Anharmonic zero-point energy of ClSeI

In dimensionless normal coordinates q ∈ ℝ³, without rotational and Coriolis terms, model ClSeI by H = Σωᵢ(pᵢ² + qᵢ²)/2 + V₃ + V₄ + 0.003Σqᵢ⁶, with pᵢ = −i∂ᵢ. In cm⁻¹, ω₁ = 391 (Se–Cl stretch), ω₂ = 240 (Se–I stretch) and ω₃ = 114 (bend), and

V₃ = −18q₁³ + 4.5q₁²q₂ − 6.7q₁q₂q₃ + 5.9q₁q₃² − 8.5q₂³ − 3.3q₂²q₃ − 1.7q₃³,
V₄ = 1.1q₁⁴ − 0.26q₁²q₂² − 1.5q₁²q₃² + 0.4q₂⁴ − 0.091q₂²q₃² + 0.11q₃⁴.

These are the leading terms, rounded, of a fit to B3LYP/def2-TZVPP gradients, and the sextic wall is added by hand. Bound the lowest eigenvalue E. All claims are about this model, not about experiment.

Bounds, including any figure marked "at least", are rounded outwards (lower ones down, upper ones up), and the threshold for t is rounded up. Widths and percentages come from the printed numbers.

The wall is needed. Without it, the potential along q = t(1, 0, 1) is 252.5t² − 13.8t³ − 0.29t⁴, negative beyond t = 14.2, so a wave packet moved out there has arbitrarily low energy.

The harmonic ground state has energy 372.5, plus ¾(1.1 + 0.4 + 0.11) + ¼(−0.26 − 1.5 − 0.091) = 0.74475 from V₄ and 0.016875 from the wall. So E ≤ 373.261625. At second order, V₃'s mean slopes lower this by 24.05²/782 + 10.5²/480 + 4.2²/228 = 1.047, and its three-quantum states by 0.320 (0.207 from q₁³). The result, 371.895, is no bound.

For polynomials Wᵢ(q), ‖(∂ᵢ + Wᵢ)ψ‖² ≥ 0 says that pᵢ² ≥ ∂ᵢWᵢ − Wᵢ². So E ≥ L if the potential plus Σωᵢ(∂ᵢWᵢ − Wᵢ²)/2 − L is a sum of squares. A semidefinite program finds W and a Gram matrix of size 20, which are then made exact and checked. The slack is the distance from L to the best upper bound, 371.9070, relative to the 1.35 by which the harmonic state lies above that.

terms in Wᵢ | coefficients | L | slack | time
linear | 12 | 283.3 | 6560% | 100 ms
linear, and qᵢ², qᵢ³ | 18 | 362.4 | 704% | 100 ms
any quadratic (without qᵢ³) | 30 | 362.1 | 726% | 100 ms
cubic in qᵢ and one other mode | 48 | 369.3 | 193% | 200 ms
any cubic | 60 | 371.850 | 4.2% | 200 ms

Ritz's method gives E ≤ 372.222 with up to 2 quanta (10 states), 371.9075 with up to 4 quanta (35 states) and 371.9070 with up to 6 quanta (84 states). Up to 14 quanta change none of these digits.

The last certificate's largest terms are

W₁ ≈ 0.9996q₁ − 0.0458q₁² − 0.0431 + 0.0092q₃² − 0.0086q₂q₃
W₂ ≈ 0.9997q₂ − 0.0353q₂² − 0.0297 − 0.0104q₂q₃ − 0.0095q₁q₃
W₃ ≈ 0.9997q₃ − 0.0272 + 0.0199q₁q₃ − 0.0148q₃² − 0.0092q₁q₂

To first order, −18q₁³ calls for 3·(−18)/1173 = −0.046 as the coefficient of q₁² in W₁; the optimum has −0.046. The dual program is a relaxation: it minimizes the energy over moments of q that obey just these inequalities. The next table gives the fall in L when one Wᵢ alone is kept linear, and uncertified moments for linear W / cubic W / the best Ritz state.

mode | loss | ⟨q⟩ | ⟨q²⟩ | ⟨q⁴⟩
1 (391) | 36 | 0.026 / 0.061 / 0.061 | 0.680 / 0.507 / 0.507 | 62.43 / 0.66 / 0.78
2 (240) | 18 | 0.020 / 0.044 / 0.044 | 0.635 / 0.504 / 0.504 | 31.72 / 0.74 / 0.77
3 (114) | 2.5 | 0.017 / 0.037 / 0.037 | 0.718 / 0.503 / 0.503 | 52.48 / 0.76 / 0.76

Of the first row's slack, the second row (one-mode terms) removes 89%, and the fourth (those and pairs of modes) 97%. For this model of ClSeI, 371.850 ≤ E ≤ 371.9070, a width of 0.015% of E. The harmonic value 372.5 is too high by at least 0.59, and the second-order one is not excluded. With the wall raised from 0.003, the same methods give [371.898, 371.943] (width 0.045) at 0.009 and [371.981, 372.065] (width 0.084) at 0.03.

Gaps and ratios use the printed bounds unless stated. Intermediate decimals and uncertified values are each rounded from full precision. The final lower bound is the row 'any cubic', and needs its whole certificate, not just the terms printed.